# A lower bound that keeps the on-site repulsion, by freezing one spin at a time: 5 electrons in 4 orbitals of Ni(CO)₄⁺

Ni(CO)₄⁺, tetrahedral at the metal. Bond lengths in Å: C4–O5 1.15. We keep 5 electrons in 4 atom-centred combinations of ROHF/6-31G orbitals of the doublet, and freeze the other 78. They are 1 = p(C4), 2 = p(O5), 3 = dxy(Ni), 4 = dxz(Ni). Only the Coulomb integrals (pp|qq) and the larger exchange integrals (pq|pq) are kept, and the mean field of the others is included in h.

H = Σ h_pq E_pq + ½ Σ (pq|rs) (E_pq E_rs − δ_qr E_ps), where E_pq = a†_p↑ a_q↑ + a†_p↓ a_q↓. It is defined by these rounded integrals, in millihartree, with h_pq = h_qp and (pq|rs) = (qp|rs) = (rs|pq). Any others are zero.
h11 = −1884, h22 = −1976, h33 = −2883, h44 = −2860, h12 = −187, h13 = −28, h14 = 50, h23 = 9, h24 = −14, h34 = −2
(11|11) = 639, (11|22) = 377, (11|33) = 296, (11|44) = 293, (22|22) = 843, (22|33) = 181, (22|44) = 180, (33|33) = 873, (33|44) = 828, (44|44) = 910
(34|34) = 34

Proved bounds are rounded outwards, gaps and percentages come from the printed bounds, and a number after “at most” is rounded up. Means, estimates and other approximate numbers below are rounded one at a time, so a list of them can miss its exact total in the last digit, and one that shows as zero may just be small.

The aim is to bound the lowest energy E of 5 electrons from below, by an argument whose matrices have only one row for each orbital. Write n1 = E_11, T12 = E_12 + E_21 and so on, and |A|² = A†A.

## A trial state

For an upper bound use a Gutzwiller state ψ. Start from the determinant with these molecular orbitals, given as unnormalized combinations of orbitals 1 to 4:
two electrons in each of (9, 20, 0, −1) and (1, −1, 20, −1)
one up electron in (−2, 1, 1, 20)
Expand it in occupations of the original orbitals, and multiply each term by g_p for every doubly occupied p, with g = (0.9, 0.5, 0.95, 0.7).
Summing exactly over its 24 determinants gives, for the occupations and the main hops,
⟨n1⟩ ≈ 0.69, ⟨n2⟩ ≈ 1.32, ⟨n3⟩ ≈ 1.99, ⟨n4⟩ ≈ 0.99, ⟨T12⟩ ≈ 1.77, ⟨T14⟩ ≈ −0.22, ⟨T34⟩ ≈ −0.06
The one-electron part of H has the mean −12850.034 and the repulsion 4366.333, both rounded up, so E ≤ −8483.7.

## Dropping the fluctuations

Measure the charges from round values near their means, δn = n − (0.7, 1.3, 2, 1), and let W = ½ Σ (pp|qq) δn_p δn_q, summed over all p and q. Each exchange integral contributes ½ (pq|pq)(T_pq² − n_p − n_q) to H. Centre its square in the same way, and let
X = 17(T34 + 0.1)²
Then
H − W − X = −6393.23 − 381.1 n1 − 495.7 n2 − 320 n3 − 326.9 n4 − 187 T12 − 28 T13 + 50 T14 + 9 T23 − 14 T24 − 5.4 T34
Call the matrix of this one-electron operator F. Its eigenvalues, rounded down and checked exactly, are −635.4, −349.7, −325.4 and −213.3. The Coulomb matrix (pp|qq) is positive definite, so dropping W and X and filling the lowest levels gives Onsager's bound, E ≥ −6393.23 − 2·635.4 − 2·349.7 − 325.4 = −8688.83.

That is about 205.1 below the upper bound, and ⟨W⟩ in ψ accounts for 121.6 of it, because hopping keeps the charges fluctuating:
⟨δn1²⟩ ≈ 0.32, ⟨δn2²⟩ ≈ 0.31, ⟨δn3²⟩ ≈ 0.01, ⟨δn4²⟩ ≈ 0.01

## How much on-site repulsion can be kept

The next argument can handle on-site terms ½ u_p δn_p², so take as much of them out of W as leaves the rest a sum of squares. Then Σ u_p c_p² can't exceed Σ (pp|qq) c_p c_q for any charges c that add up to zero. The tightest limits from moving one charge between two orbitals, along with the tightest for each orbital, are
u1 + u2 ≤ 728, u1 + u3 ≤ 920, u3 + u4 ≤ 127
Each unit of u_p gains about ½ ⟨δn_p²⟩, and the estimates here use unrounded values. Equal values can go up to about 63, for an estimated gain of 21. By this estimate, it is better to spend where the fluctuation is largest for its coefficient in these limits. Within the limits from every possible c, we maximize a weighted sum of the √(u_p + ū), where ū is the limit for equal values. We try weighting by the fluctuations, and then by how fast each u_p raises the next argument's bound, and keep the u with the higher bound. Tuning numerically gives
u = (244, 464, 28, 96), with an estimated gain of 112.
The δn add up to zero, so eliminate δn4 from W′ = W − ½ Σ u_p δn_p² and complete the square in each of the others in turn. The weights are about 312, 2.8 and 1.4, all positive, so W′ ≥ 0, and dropping it leaves a Hubbard model.

## Freezing one spin at a time

Let z_p = n_p − 1 and s_pσ = 2 a†_pσ a_pσ − 1, which is ±1. Then ½ u_p z_p² = Δ_p (1 + s_p↑ s_p↓), with Δ = u/4. Following Langer and Mattis, give half of this interaction to each spin. The up electrons then move in a potential ±Δ_p that the down electrons set:
K↑ = Σ M_pq (a†_p↑ a_q↑ − ½ δ_pq), with M_pq = f_pq + δ_pq Δ_p s_p↓,
and likewise for K↓. Off the diagonal, f = F. On it, f_pp = F_pp − u_p z̄_p − μ − v_p, where z̄ = z − δn is roughly the mean of z, and μ is a chemical potential, which is tuned, and usually puts zero between the filled and empty eigenvalues of f, or near a half-filled one. The terms v_p z_p are held back to cancel ones that the squares will produce, so v is adjusted to match those, both before and after the squares are rounded. Take
Δ = (61, 116, 7, 24)
z̄ = (−0.3, 0.3, 1, 0)
μ = −332
v = (18.1, −71.9, −5, −0.9)
Then f has the diagonal (6, −231, −11, 6). The constant gains tr F + Σ Δ + ½ Σ u z̄² + μ Σ z, and becomes −6393.23 − 1523.7 + 208 + 45.86 − 332 = −7995.07. So
H ≥ K↑ + K↓ − 7995.07 + 18.1 z1 − 71.9 z2 − 5 z3 − 0.9 z4

For two vectors χ and φ, let C = Σ χ_p a_p↑ and B = Σ (Mφ)_p a_p↑. The s_p↓ commute with every a_q↑, so B†B + BB† is just |Mφ|², and the terms with six fermion operators cancel between these two squares:
|wC + B|² + |wC† − B†|² = w² |χ|² + |Mφ|² + w ([C†, B] + [B†, C])
If the χ and φ run over dual bases, the commutators add up to 4K↑. Since s² = 1, |Mφ|² = φ·Qφ + 2 Σ Δ_p φ_p (fφ)_p s_p↓, where Q = f² + Δ². So, dividing by 4w and adding the two spins,
K↑ + K↓ ≥ −Σ (w |χ|² + φ·Qφ/w)/2 − Σ r_p z_p, with r_p = Δ_p Σ φ_p (fφ)_p/w,
where the unlabelled sums run over the basis, and each member has its own w > 0. Call the first sum the cost. The lower triangle of Q, rounded, is
1: 42010
2: 41123, 102063
3: −1813, 3134, 1064
4: 3369, −6249, −1499, 3337

## Choosing the basis

The simplest choice makes χ = φ each orbital in turn, with w = √Q_pp. The cost is then about 205 + 319 + 33 + 58 = 615, which would give about −8610 if the terms in z still cancelled. That wastes the off-diagonal part of Q. Replacing the basis vector φ⁽ᵏ⁾ by φ⁽ᵏ⁾ − x φ⁽ʲ⁾, and χ⁽ʲ⁾ by χ⁽ʲ⁾ + x χ⁽ᵏ⁾, keeps the bases dual. To second order it is best at x = Q_jk/(w_j (w_j + w_k)), where it gains Q_jk²/(2 w_j w_k (w_j + w_k)). These are the pairs with a Q_jk that is not rounded to zero, or the twelve largest if there are more, worked out from the unrounded Q.

| j, k | x | estimated gain |
| --- | --- | --- |
| 1, 2 | 0.38 | 24.6 |
| 1, 3 | −0.04 | 1.0 |
| 1, 4 | 0.06 | 1.8 |
| 2, 3 | 0.03 | 1.3 |
| 2, 4 | −0.05 | 2.8 |
| 3, 4 | −0.51 | 6.6 |

No basis can bring the cost below the trace of √Q, which is about 563. That is reached when Σ w χχᵀ = √Q, so take the χ from completing squares in √Q, which to first order gives the x above. We choose the basis before the last adjustment of v, and so with a Q slightly different from the one shown. The dual vectors φ form a triangular matrix. Round it to one decimal, move entries below its diagonal by 0.1 where that lowers the cost, and drop those that gain almost nothing. The χ are then the exact duals of the φ, and are shown rounded. Each w is near √(φ·Qφ/|χ|²), and each cost (w |χ|² + φ·Qφ/w)/2 is rounded up.

| φ | χ | φ·Qφ | w | cost |
| --- | --- | --- | --- | --- |
| (1, 0, 0, 0) | (1, 0.5, −0.05, 0.07) | 42010 | 183 | 229.9 |
| (−0.5, 1, 0, 0) | (0, 1, 0.1, −0.14) | 71443 | 263 | 271.3 |
| (0.1, −0.1, 1, 0) | (0, 0, 1, −0.4) | 693 | 25 | 28.4 |
| (−0.1, 0.1, 0.4, 1) | (0, 0, 0, 1) | 1399 | 37 | 37.5 |

They give r ≈ (18.7, −71.5, −4.6, −1.7). Since |z_p| ≤ 1, what is left of Σ (v_p − r_p) z_p is at least −2.2. Hence
E ≥ −7995.07 − 229.9 − 271.3 − 28.4 − 37.5 − 2.2 = −8564.37
which closes 61% of the gap between Onsager's bound and the upper bound.

## Where the slack is

The lower bound is at most 80.7 below the upper bound. Evaluating each nonnegative part in ψ shows where that slack lies.

| part | slack |
| --- | --- |
| W′, the repulsion that was dropped | 9.4 |
| X, the exchange squares | 17.0 |
| the squares of the first row | 6.0 |
| the squares of the second row | 22.1 |
| the squares of the third row | 13.3 |
| the squares of the fourth row | 10.7 |
| rounding, and the leftover terms in z | 2.1 |
| rounding of the total and of the rows above | 0.1 |

## Result

So, rounding outwards, −8564.4 ≤ E ≤ −8483.7 is proved for this Hamiltonian. The window is 80.7 millihartree wide. Diagonalizing in floating point gives E ≈ −8484.5, which isn't part of the proof.

# The same method for the π electrons of thiazole with its C2–H7 bond stretched to 2.55 Å

Thiazole (C₃H₃NS, SMILES c1cscn1, with its heavy atoms numbered from the left), with its C2–H7 bond stretched from 1.07 to 2.55 Å. Bond lengths in Å: C1–C2 1.36; C4–N 1.28. We keep 6 electrons in 5 atom-centred combinations of RHF/6-31G orbitals, and freeze the other 38. They are 1 = p(C1), 2 = p(C2), 3 = p(S), 4 = p(C4), 5 = p(N). Only the Coulomb integrals (pp|qq) are kept, and the mean field of the others is included in h.

H = Σ h_pq E_pq + ½ Σ (pq|rs) (E_pq E_rs − δ_qr E_ps), where E_pq = a†_p↑ a_q↑ + a†_p↓ a_q↓. It is defined by these rounded integrals, in units of 10 millihartree, with h_pq = h_qp and (pq|rs) = (qp|rs) = (rs|pq). Any others are zero.
h11 = −173, h22 = −174, h33 = −177, h44 = −177, h55 = −187, h12 = −14, h15 = −14, h23 = −10, h24 = −1, h25 = 1, h34 = −9, h35 = 1, h45 = −16
(11|11) = 63, (11|22) = 33, (11|33) = 19, (11|44) = 22, (11|55) = 34, (22|22) = 63, (22|33) = 27, (22|44) = 20, (22|55) = 22, (33|33) = 49, (33|44) = 27, (33|55) = 19, (44|44) = 62, (44|55) = 35, (55|55) = 75

The aim is to bound the lowest energy E of 6 electrons from below, by an argument whose matrices have only one row for each orbital.

## A trial state

For an upper bound use a Gutzwiller state ψ. Start from the determinant with these molecular orbitals, given as unnormalized combinations of orbitals 1 to 5:
two electrons in each of (5, −3, 0, 18, 20), (−3, 4, 20, 5, −3) and (18, 20, 0, −5, 3)
Expand it in occupations of the original orbitals, and multiply each term by g_p for every doubly occupied p, with g = (0.7, 0.6, 0.8, 0.65, 0.65).
Summing exactly over its 100 determinants gives, for the occupations and the main hops,
⟨n1⟩ ≈ 1.04, ⟨n2⟩ ≈ 1.07, ⟨n3⟩ ≈ 1.77, ⟨n4⟩ ≈ 1.04, ⟨n5⟩ ≈ 1.09, ⟨T12⟩ ≈ 1.61, ⟨T15⟩ ≈ 0.81, ⟨T23⟩ ≈ 0.70, ⟨T34⟩ ≈ 0.77, ⟨T45⟩ ≈ 1.59
The one-electron part of H has the mean −1138.982 and the repulsion 425.041, both rounded up, so E ≤ −713.94.

## Dropping the fluctuations

Measure the charges from round values near their means, δn = n − (1, 1.1, 1.8, 1, 1.1), and let W = ½ Σ (pp|qq) δn_p δn_q, summed over all p and q. Then
H − W = −582.07 − 11.6 n1 − 10.4 n2 − 16.7 n3 − 14.9 n4 − 14.6 n5 − 14 T12 − 14 T15 − 10 T23 − T24 + T25 − 9 T34 + T35 − 16 T45
Its eigenvalues, rounded down and checked exactly, are −39.15, −23.14, −20.34, 3 and 11.41. The Coulomb matrix (pp|qq) is positive definite, so dropping W and filling the lowest levels gives Onsager's bound, E ≥ −582.07 − 2·39.15 − 2·23.14 − 2·20.34 = −747.33.

That is about 33.39 below the upper bound, and ⟨W⟩ in ψ accounts for 25.57 of it, because hopping keeps the charges fluctuating:
⟨δn1²⟩ ≈ 0.34, ⟨δn2²⟩ ≈ 0.33, ⟨δn3²⟩ ≈ 0.19, ⟨δn4²⟩ ≈ 0.34, ⟨δn5²⟩ ≈ 0.34

## How much on-site repulsion can be kept

The next argument can handle on-site terms ½ u_p δn_p², so take as much of them out of W as leaves the rest a sum of squares. Then Σ u_p c_p² can't exceed Σ (pp|qq) c_p c_q for any charges c that add up to zero. The tightest limits from moving one charge between two orbitals, along with the tightest for each orbital, are
u1 + u2 ≤ 60, u2 + u3 ≤ 58, u3 + u4 ≤ 57, u4 + u5 ≤ 67
W is smallest on a pattern of charges near c = (1, −3, 4, −3, 1), which gives the limit u1 + 9 u2 + 16 u3 + 9 u4 + u5 ≤ 811.
Equal values can go up to about 22.5, for an estimated gain of 17.3. Tuning numerically gives
u = (22, 27, 17, 25, 29), with an estimated gain of 19.0.
With these values, the rest of W is smallest on a pattern of charges near c = (−2, 3, −3, 2, 0), which gives the limit 4 u1 + 9 u2 + 9 u3 + 4 u4 ≤ 594.
The δn add up to zero, so eliminate δn5 from W′ = W − ½ Σ u_p δn_p² and complete the square in each of the others in turn. The weights are about 9.5, 5.1, 1.2 and 0.44, all positive, so W′ ≥ 0, and dropping it leaves a Hubbard model.

## Freezing one spin at a time

Take
Δ = (5.5, 6.75, 4.25, 6.25, 7.25)
z̄ = (0, 0.1, 0.8, 0, 0.1)
μ = −10
v = (−0.5, −0.3, −2.9, −0.2, −1.2)
Then f has the diagonal (−1.1, −2.8, −17.4, −4.7, −6.3). The constant gains tr F + Σ Δ + ½ Σ u z̄² + μ Σ z, and becomes −582.07 − 68.2 + 30 + 5.72 − 10 = −624.55. So
H ≥ K↑ + K↓ − 624.55 − 0.5 z1 − 0.3 z2 − 2.9 z3 − 0.2 z4 − 1.2 z5

The lower triangle of Q, rounded, is
1: 423
2: 41, 351
3: 126, 212, 503
4: 238, 82, 193, 399
5: 90, 193, 110, 166, 546

## Choosing the basis

The simplest choice makes χ = φ each orbital in turn, with w = √Q_pp. The cost is then about 20.6 + 18.7 + 22.4 + 20.0 + 23.4 = 105.1, which would give about −729.7 if the terms in z still cancelled. That wastes the off-diagonal part of Q. These are the pairs with a Q_jk that is not rounded to zero, or the twelve largest if there are more, worked out from the unrounded Q.

| j, k | x | estimated gain |
| --- | --- | --- |
| 1, 2 | 0.05 | 0.05 |
| 1, 3 | 0.14 | 0.40 |
| 1, 4 | 0.29 | 1.70 |
| 1, 5 | 0.10 | 0.19 |
| 2, 3 | 0.27 | 1.30 |
| 2, 4 | 0.11 | 0.23 |
| 2, 5 | 0.24 | 1.01 |
| 3, 4 | 0.20 | 0.98 |
| 3, 5 | 0.11 | 0.25 |
| 4, 5 | 0.19 | 0.68 |

No basis can bring the cost below the trace of √Q, which is about 98.9. That is reached when Σ w χχᵀ = √Q, so take the χ from completing squares in √Q, which to first order gives the x above.

| φ | χ | φ·Qφ | w | cost |
| --- | --- | --- | --- | --- |
| (1, 0, 0, 0, 0) | (1, 0, 0.1, 0.32, 0.064) | 423.5 | 19 | 21.76 |
| (0, 1, 0, 0, 0) | (0, 1, 0.3, 0.06, 0.21) | 351.4 | 18 | 20.01 |
| (−0.1, −0.3, 1, 0, 0) | (0, 0, 1, 0.2, 0.04) | 388.7 | 19 | 20.13 |
| (−0.3, 0, −0.2, 1, 0) | (0, 0, 0, 1, 0.2) | 252.5 | 16 | 16.22 |
| (0, −0.2, 0, −0.2, 1) | (0, 0, 0, 0, 1) | 439 | 21 | 20.96 |

They give r ≈ (−0.48, −0.34, −2.93, −0.25, −1.14). Since |z_p| ≤ 1, what is left of Σ (v_p − r_p) z_p is at least −0.2. Hence
E ≥ −624.55 − 21.76 − 20.01 − 20.13 − 16.22 − 20.96 − 0.2 = −723.83
which closes 70% of the gap between Onsager's bound and the upper bound.

## Where the slack is

The lower bound is at most 9.89 below the upper bound.

| part | slack |
| --- | --- |
| W′, the repulsion that was dropped | 6.61 |
| the squares of the first row | 0.62 |
| the squares of the second row | 0.23 |
| the squares of the third row | 1.15 |
| the squares of the fourth row | 0.37 |
| the squares of the fifth row | 0.67 |
| rounding, and the leftover terms in z | 0.25 |
| rounding of the total and of the rows above | −0.01 |

## Result

So −723.83 ≤ E ≤ −713.94 is proved for this Hamiltonian. The window is 9.89 wide (about 99 millihartree). Diagonalizing in floating point gives E ≈ −714.87, which isn't part of the proof.